Bose–Bose mixture on the triangular bilayer at filling 1 + 1

Each site of the infinite triangular bilayer (one layer directly above the other) holds any number of bosons a and b, with n = n_a + n_b. A site has 6 in-plane bonds and 1 interlayer bond.
H = −Σ_in-plane K_ij − ½ Σ_interlayer K_ij + Σ u_i, with K_ij = a_i†a_j + b_i†b_j + h.c. and u = 10n_a(n_a − 1) + 10n_b(n_b − 1) + 15n_a n_b.
Bound e, the lowest energy per site at mean density ⟨n_a⟩ = 1 and ⟨n_b⟩ = 1.

Bounds and percentage ranges are rounded outwards (lower ends down, upper ends up), and the tail's coefficients down. Gaps and other percentages come from the printed numbers.

Anderson's bound writes H as a sum of overlapping cluster Hamiltonians h, each at least its lowest level. A chemical potential handles the density: replacing u by v = u − 15.4n shifts e by −30.8. Each h conserves N = Σ n, so small N can be diagonalized (levels at or near the minimum are rounded down, to certified floors). For the tail of large N, h is bounded by a sum of one-site floors, since ±K_ij ≤ n_i + n_j, and minimizing over the composition gives u ≥ (35/4)n² − 10n.
An in-plane bond has h = −K₁₂ + (2/13)(v₁ + v₂). On |ab, ab⟩, |a², b²⟩, |ab², a⟩, |a²b, b⟩, |a²b², 0⟩ (symmetrized) it is [−316/65, 0, −2, −2, 0; 0, −216/65, −√2, −√2, 0; −2, −√2, −116/65, 0, −√2; −2, −√2, 0, −116/65, −√2; 0, 0, −√2, −√2, 384/65]. For N = 0…5 the lowest levels, with their (N_a, N_b), are 0, −3.369 (1, 0), −5.894 (1, 1), −6.9761 (2, 1), −6.9753 (2, 2), −5.399 (3, 2). For whole n the floor is (35/26)n² − (319/65)n ≥ 2n − 8.6077 on each end, so h ≥ 2N − 17.2154, which is at least −5.2154 from N = 6 on.
An interlayer bond has 1/2 times the h of an in-plane bond.
So e ≥ 30.8 + 3 × (−6.9761) + 1/2 × (−3.4881) ≥ 8.127.

Trial states bound e from above. The best Gutzwiller product of one-site states that was found has probabilities P(0), P(1), … ≈ 0.008, 0.209, 0.575, 0.193, 0.015, <0.001, … with |⟨a⟩| = 0.84 and |⟨b⟩| = 0.84. From its unrounded amplitudes, on-site energy 20.8289 and hopping −9.2337 give e ≤ 11.596. Products of clusters of 2 sites, holding 1/6 of the in-plane bonds, give 11.564.

In the table, a cluster's bonds first have equal weights within a class, each with its share of its ends. Then each u, n_a, n_b and bond gets its own weight. The chemical potential is optimized for every entry. Sectors up to the listed N (lower for a row's smaller clusters) are certified one by one, on symmetric states, which hold the lowest level by Perron–Frobenius. Gaps from the reweighted bounds to 11.564 are relative to T = 9.24, the size of the hopping energy in the cluster product.
clusters | sites | N ≤ | states in the largest sector | e ≥ (equal) | e ≥ (reweighted) | gap | seconds
bonds | 2, 2 | 18 | 50 | 8.130 | 8.130 | 37% | 1
pairs of adjacent bonds of one class + interlayer bonds | 3, 2 | 10 | 225 | 9.223 | 9.324 | 24% | 0.7
triangles + interlayer bonds | 3, 2 | 10 | 78 | 9.323 | 9.327 | 24% | 0.3
two triangles on one bond + interlayer bonds | 4, 2 | 12 | 1896 | 9.834 | 9.881 | 18% | 3

Once averaged over the lattice's symmetries, a state has the same ⟨n⟩, ⟨u⟩ and ⟨K⟩ throughout each class, and reweighting exploits that. The optimum of the equally weighted two triangles on one bond + interlayer bonds has these uncertified averages:
part | averages | its best share of the class's u or K
α: 2 sites of degree 2 | ⟨n⟩ = 2.00, ⟨u⟩ = 19.54 | 0.23
β: 2 sites of degree 3 | ⟨n⟩ = 2.00, ⟨u⟩ = 20.03 | 0.71
4 in-plane bonds α–β | ⟨K⟩ = 3.03 | 0.67
1 in-plane bond β–β | ⟨K⟩ = 3.04 | 0.33
γ: 2 sites of degree 1 | ⟨n⟩ = 2.00, ⟨u⟩ = 18.96 | 0.06
1 interlayer bond γ–γ | ⟨K⟩ = 3.33 | 1.00
After reweighting, ⟨u⟩ = 19.80 on sites, ⟨K⟩ = 3.01 on in-plane bonds and ⟨K⟩ = 3.56 on interlayer bonds. Leaving the weights of n, of u or of the bonds unoptimized gives 9.843, 9.834 or 9.859. With all weights free, also making equivalent sites agree on every P(n) up to n = 5 gives 9.890. Thus 9.890 ≤ e ≤ 11.564, and the Gutzwiller bound is too high by 0.34% to 19% of T.

With the hopping scaled by s, using reweighted triangles + interlayer bonds:
s | e ≥ | Gutzwiller e ≤
1/4 | 14.684 | 15.001
1/2 | 13.599 | 15.001
3/4 | 11.716 | 13.726
5/4 | 6.681 | 9.173
3/2 | 3.892 | 6.585
2 | −1.927 | 1.107
As e is concave in s, the true hopping energy at s = 1 is at least (−1.927 − 11.564)/1 = −13.491 and at most (11.564 − 14.684)/0.75 = −4.16.